Charge transfer with five strictly correlated electrons on 9 sites of a square lattice

A finite lattice model has five electrons, at most one per site. The sites are A (0,0), B (1,0), C (2,0), D (3,0), E (0,1), F (1,1), G (3,1), H (2,2), J (3,2):

  A B C D
  E F   G
      H J

The softened Coulomb pair energy 200/√(r² + 1) is rounded to w = 141, 115, 89, 82, 67, 63, 60, 53 at squared distances r² = 1, 2, 4, 5, 8, 9, 10, 13. For 0 ≤ x ≤ 0.7 the mean occupations are ρ = A 0.4, B 1 − x, C 0.6, D 0.5, E 0.3 + x, F 0.5, G 1 − x, H 0.3 + x, J 0.4. A plan is a mixture of configurations (lists of occupied sites) with these means, and V(x) is the least mean repulsion of any plan.

The pair energies are
    B   C   D   E   F   G   H   J
A 141  89  63 141 115  60  67  53
B     141  89 115 141  82  82  67
C         141  82 115 115  89  82
D              60  82 141  82  89
E                 141  63  82  60
F                      89 115  82
G                         115 141
H                             141

Lower bounds. For a potential u on the sites, let c be the least of repulsion minus summed u over the 126 configurations. Averaging over a plan gives V(x) ≥ c + Σ u_i ρ_i(x), a line of slope u_E + u_H − u_B − u_G. Each u below is optimal at the stated x, and a configuration that attains c is in brackets.
1. At x = 0, u = (11, 137, 144, 89, 0, 107, 115, 26, 8) has c = 1003 − 459 = 544 (ABDFG) and Σuρ = 451.8 − 226x, so V ≥ 995.8 − 226x.
2. At x = 0.7, u = (19, 60, 60, 0, 60, 122, 17, 63, 0) has c = 903 − 219 = 684 (ACEGH) and Σuρ = 218.5 + 46x, so V ≥ 902.5 + 46x.
3. Lines 1 and 2 cross at x ≈ 0.34, where u = (17, 80, 69, 14, 21, 87, 44, 28, 0) has c = 922 − 198 = 724 (ABDFJ) and Σuρ = 237.4 − 75x, so V ≥ 961.4 − 75x.
4. Lines 1 and 3 cross at x ≈ 0.23, where u = (3, 117, 106, 51, 3, 110, 81, 18, 0) has c = 1003 − 362 = 641 (ABDFG) and Σuρ = 349.6 − 177x, so V ≥ 990.6 − 177x.
5. Lines 2 and 3 cross at x ≈ 0.49, where u = (17, 80, 88, 33, 48, 114, 44, 55, 0) has c = 958 − 307 = 651 (ACDFH) and Σuρ = 288 − 21x, so V ≥ 939 − 21x.
6. Lines 1 and 4 cross at x ≈ 0.11, where u = (11, 125, 114, 59, 0, 107, 89, 26, 8) has c = 1003 − 391 = 612 (ABDFG) and Σuρ = 380.8 − 188x, so V ≥ 992.8 − 188x.
7. Lines 3 and 4 cross at x ≈ 0.29, where u = (9, 113, 102, 47, 13, 120, 77, 28, 0) has c = 922 − 289 = 633 (ABDFJ) and Σuρ = 350.6 − 149x, so V ≥ 983.6 − 149x.
8. Lines 3 and 5 cross at x ≈ 0.41, where u = (17, 80, 88, 33, 40, 106, 44, 47, 0) has c = 958 − 291 = 667 (ACDFH) and Σuρ = 279.2 − 37x, so V ≥ 946.2 − 37x.
9. Lines 2 and 5 cross at x ≈ 0.54, where u = (19, 82, 82, 8, 56, 122, 25, 63, 0) has c = 903 − 245 = 658 (ACEGH) and Σuρ = 264.5 + 12x, so V ≥ 922.5 + 12x.
10. Lines 1 and 6 cross at x ≈ 0.08, where u = (11, 129, 136, 81, 0, 107, 107, 26, 8) has c = 1003 − 435 = 568 (ABDFG) and Σuρ = 427 − 210x, so V ≥ 995 − 210x.
11. Lines 2 and 9 cross at x ≈ 0.59, where u = (19, 78, 78, 4, 56, 122, 21, 63, 0) has c = 903 − 237 = 666 (ACEGH) and Σuρ = 252.1 + 20x, so V ≥ 918.1 + 20x.

Upper bounds. At both ends, and wherever the highest line changes, a plan attains it:
x = 0: 0.3 BCFGJ + 0.2 ABDFG + 0.2 ABDGH + 0.1 BCDEG + 0.1 BCEGH + 0.1 BCEGJ costs 0.3·1055 + 0.2·1003 + 0.2·922 + 0.1·1029 + 0.1·966 + 0.1·948 = 995.8.
Lines 1 and 10, x = 0.8/16 = 0.05: 0.2 ABDFG + 0.2 BCFGJ + 0.15 ABDGH + 0.15 BCEGH + 0.15 BCEGJ + 0.05 ACDFG + 0.05 BCDFJ + 0.05 BDEGH costs 0.2·1003 + 0.2·1055 + 0.15·922 + 0.15·966 + 0.15·948 + 0.05·1010 + 0.05·1029 + 0.05·911 = 984.5.
Lines 10 and 6, x = 2.2/22 = 0.1: 0.2 ABDFG + 0.2 BCEGH + 0.2 BCFGJ + 0.1 ABDGH + 0.1 ACDFJ + 0.1 BCEGJ + 0.1 BDEGH costs 0.2·1003 + 0.2·966 + 0.2·1055 + 0.1·922 + 0.1·911 + 0.1·948 + 0.1·911 = 974.
Lines 6 and 4, x = 2.2/11 = 0.2: 0.3 BCEGH + 0.2 BDEGH + 0.1 ABDFG + 0.1 ABDFJ + 0.1 ACDFJ + 0.1 ACFGJ + 0.1 BCFGJ costs 0.3·966 + 0.2·911 + 0.1·1003 + 0.1·922 + 0.1·911 + 0.1·941 + 0.1·1055 = 955.2.
Lines 4 and 7, x = 7/28 = 0.25: 0.35 BCEGH + 0.15 ABDFJ + 0.15 ACFGJ + 0.15 BDEGH + 0.1 ACDFJ + 0.05 BDEFG + 0.05 BDFGH costs 0.35·966 + 0.15·922 + 0.15·941 + 0.15·911 + 0.1·911 + 0.05·1003 + 0.05·1018 = 946.35.
Lines 7 and 3, x = 22.2/74 = 0.3: 0.3 BCEGH + 0.2 BDEGH + 0.1 ABDFJ + 0.1 ACDFJ + 0.1 ACFGH + 0.1 ACFGJ + 0.1 BDEFJ costs 0.3·966 + 0.2·911 + 0.1·922 + 0.1·911 + 0.1·969 + 0.1·941 + 0.1·926 = 938.9.
Lines 3 and 8, x = 15.2/38 = 0.4: 0.2 ACFGH + 0.2 BCEGH + 0.2 BDEFJ + 0.1 ACDFJ + 0.1 ACEGH + 0.1 BDEGH + 0.1 BDEHJ costs 0.2·969 + 0.2·966 + 0.2·926 + 0.1·911 + 0.1·903 + 0.1·911 + 0.1·867 = 931.4.
Lines 8 and 5, x = 7.2/16 = 0.45: 0.2 ACFGH + 0.2 BDEFJ + 0.15 ACEGH + 0.15 BCEGH + 0.15 BDEHJ + 0.05 ACDFH + 0.05 BDEGH + 0.05 CDEFJ costs 0.2·969 + 0.2·926 + 0.15·903 + 0.15·966 + 0.15·867 + 0.05·958 + 0.05·911 + 0.05·934 = 929.55.
Lines 5 and 9, x = 16.5/33 = 0.5: 0.2 ACEGH + 0.2 ACFGH + 0.2 BDEFJ + 0.2 BDEHJ + 0.1 BCEGH + 0.1 CDEFH costs 0.2·903 + 0.2·969 + 0.2·926 + 0.2·867 + 0.1·966 + 0.1·989 = 928.5.
Lines 9 and 11, x = 4.4/8 = 0.55: 0.25 ACEGH + 0.2 BDEHJ + 0.15 ACFGH + 0.15 BDEFJ + 0.1 CDEFH + 0.05 BCEHJ + 0.05 BDEFH + 0.05 CEFGH costs 0.25·903 + 0.2·867 + 0.15·969 + 0.15·926 + 0.1·989 + 0.05·941 + 0.05·989 + 0.05·1006 = 929.1.
Lines 11 and 2, x = 15.6/26 = 0.6: 0.3 ACEGH + 0.2 BDEHJ + 0.1 ACFHJ + 0.1 BDEFH + 0.1 BDEFJ + 0.1 CDEFH + 0.1 CEFGH costs 0.3·903 + 0.2·867 + 0.1·948 + 0.1·989 + 0.1·926 + 0.1·989 + 0.1·1006 = 930.1.
x = 0.7: 0.3 ACEGH + 0.2 BDEHJ + 0.2 CEFHJ + 0.1 ADEFH + 0.1 BDEFH + 0.1 CDEFH costs 0.3·903 + 0.2·867 + 0.2·989 + 0.1·948 + 0.1·989 + 0.1·989 = 934.7.
Mixing neighbouring plans attains it in between, so V is exact throughout. Its greatest sag below its end-to-end chord is 30.71, and relative to that the largest gap was 57% with 2 lines, 19% with 3, 13% with 4, 4.8% with 5 to 8, 1.5% with 9 and 1.0% with 10.

At a kink two potentials are optimal, so their difference stops a combination of counts n from fluctuating:
x | slope | in every optimal plan
0.05 | −226 → −210 | n(BCDG) = 3
0.1 | −210 → −188 | 11n(CD) + 9n(G) + 2n(B) = 22, and also n(BCD) = 2
0.2 | −188 → −177 | n(EF) = 1
0.25 | −177 → −149 | 7n(EFH) + 5n(A) + 2n(J) = 14, and also n(AEFH) = 2
0.3 | −149 → −75 | 41n(AE) + 33n(HJ) = 74
0.4 | −75 → −37 | n(ABGJ) = 2
0.45 | −37 → −21 | n(EFH) = 2
0.5 | −21 → 12 | 33n(D) + 27n(G) + 14n(C) + 8n(J) + 6n(AB) = 47, and also n(DG) = 1
0.55 | 12 → 20 | n(BCDG) = 2
0.6 | 20 → 46 | 2n(E) − 2n(DG) − 9n(BC) = −9, and also n(BC) = 1
For any bias b between −149 and −75, V(x) − bx is least at x = 0.3.